Local-energy lower bounds in the singlet M = 0⁺ sector of charges −1, −1, +3/2 with masses 1, 1, 3 in a plane

Particles 1, 2 and 3 have charges −1, −1, +3/2 and masses 1, 1, 3, and move in a continuous plane, with 1/r potentials. The first two are identical, with spin ½. With ħ = 1,
H = p₁²/2 + p₂²/2 + p₃²/6 − 1.5/r₁ − 1.5/r₂ + 1/r₁₂,
where r₁ and r₂ are measured from particle 3 and p₃ = −p₁ − p₂.
The singlet M = 0⁺ sector has angular momentum 0, even parity under reflection and symmetry in the positions of 1 and 2. Its continuum starts at E∞ = −3.375, the 1s energy of the pair (1, 3), whose reduced mass is 0.75. Bound the bottom E₁ of its spectrum from below without knowing any higher level, with gaps relative to the binding energy B = E∞ − E₁.

Bounds and the final range are rounded outwards (lower ends down, upper ends up). Gaps come from the printed numbers.

Barta's inequality. Take φ = exp(−S), which needn't be normalizable. Writing ψ = φf gives ⟨H⟩ = ∫ |φ|² Σᵢ|∇ᵢf|²/(2mᵢ) + ⟨Hφ/φ⟩, so E₁ is at least the infimum of the local energy Hφ/φ = V + Σᵢ(ΔᵢS − |∇ᵢS|²)/(2mᵢ). The poles of the potential V cancel if S's slope in each distance is exactly that pair's reduced mass times its attraction, divided by ½ (in a plane), here 0.75 × 1.5/0.5 and −0.5 × 1/0.5. That gives S₀ = 2.25r₁ + 2.25r₂ − r₁₂ and, with θᵢ the angle at particle i,
Hφ/φ = −7.75 + 2.25 cos θ₁ + 2.25 cos θ₂ − 1.6875 cos θ₃.
This is least on a straight line, since a stationary triangle would need all three cosines' coefficients to share a strict sign. With particle 1, 2 or 3 in the middle it is −9.4375, −9.4375 or −1.5625, so E₁ ≥ −9.4375. Dropping the repulsion and p₃² gives −9, which is better. From above, 145 Hylleraas terms give E₁ ≤ −4.5309, which sets the scale B ≈ 1.156.

Cubic corrections. Take S = S₀ + P/(ℓ² + r₁² + r₂²) with ℓ = 1, where the cubic P leaves those slopes unchanged wherever two particles meet. Hφ/φ is concave in P, so the best P solves a convex problem. Its terms were dropped one at a time, always the one least missed on a sample of triangles. The table admits them in the reverse order, and gives the best bound so far:
term added | E₁ ≥ | gap/B
r₁₂² | −9.4375 | 4.2
(r₁ + r₂)(r₁r₂ − r₁₂²) | −7.76 | 2.8
(r₁³ + r₂³) | −6.66 | 1.8
r₁₂³ | −6.61 | 1.8
[r₁r₂(r₁ + r₂ − r₁₂) + r₁₂(r₁² + r₂²)/2] | −6.27 | 1.5
(r₁² + r₂²) | −6.19 | 1.4
With all the terms, ℓ = 0.2 gives −7.11, ℓ = 0.5 gives −6.48 and ℓ = 3 gives −7.04.

Certificates. Clearing denominators turns Hφ/φ − E into a polynomial of degree 11, and its Bernstein coefficients are checked to be nonnegative on boxes of size and shape that cover all triangles, however large. With P's coefficients rounded, which can cost a little,
P = 0.86r₁₂² − 0.47(r₁ + r₂)(r₁r₂ − r₁₂²) proves E₁ ≥ −7.78;
P = 0.91r₁₂² − 0.61(r₁³ + r₂³) − 0.2(r₁ + r₂)(r₁r₂ − r₁₂²) proves E₁ ≥ −6.7;
P = 0.87r₁₂² − 1.15(r₁³ + r₂³) − 0.622r₁₂³ − 0.941(r₁ + r₂)(r₁r₂ − r₁₂²) + 1.14[r₁r₂(r₁ + r₂ − r₁₂) + r₁₂(r₁² + r₂²)/2] proves E₁ ≥ −6.27. On a few triangles, the local energy of S₀ compares as follows with that for the last P, whose three parts use the unrounded slopes:
r₁, r₂, r₁₂ | Hφ/φ for S₀ | S's three slopes | V | terms linear in S | quadratic term | Hφ/φ
0.3, 0.6, 0.3 | −9.4 | 2.15, 1.64, −0.370 | −4.2 | 5.8 | −6.4 | −4.8
0.3, 0.6, 0.6 | −5.6 | 2.15, 1.68, −0.00702 | −5.83 | 5.95 | −5.25 | −5.13
0.3, 1.5, 1.2 | −9.4 | 2.27, 0.922, 0.283 | −5.17 | 5.62 | −4.39 | −3.94
0.3, 1.5, 1.8 | −1.6 | 2.39, 0.988, 0.199 | −5.4 | 5.6 | −4.4 | −4.2
0.6, 3, 3 | −5.5 | 2.38, 0.862, 0.162 | −2.7 | 2.7 | −4.5 | −4.5
0.9, 1.2, 1.5 | −4.6 | 1.76, 1.26, 0.351 | −2.25 | 0.99 | −3.97 | −5.23

What holds the cubic bound down at ℓ = 1. The dual optimum (uncertified) is a distribution over the triangles where Hφ/φ is least, here with r₁ ≤ r₂. Each row merges nearby triangles and shows the heaviest:
weight | r₁, r₂, r₁₂
42% | 0.65, 0.65, 1.17
28% | 0.238, 0.238, ≈ 0 (flat)
14% | infinitely large, as ≈ 0 : 1.00 : 1.00 (flat)
10% | ≈ 0, 0.525, 0.525 (flat)
6% | infinitely large, as 1.00 : 1.00 : ≈ 0 (flat)
< 1% | all others

Higher degrees. Take S = S₀ + P/(ℓ² + r₁² + r₂²)ⁿ, with P of degree 2n + 1 and ℓ from a coarse scan:
n | coefficients | ℓ | E₁ ≥ | gap/B | seconds
1 | 6 | 1 | −6.19 | 1.4 | 0.3
2 | 23 | 0.7 | −4.866 | 0.29 | 2
3 | 55 | 0.5 | −4.612 | 0.070 | 7
4 | 106 | 0.3 | −4.5646 | 0.029 | 30
So −4.5646 ≤ E₁ ≤ −4.5309. The binding energy lies between 1.1559 and 1.1896.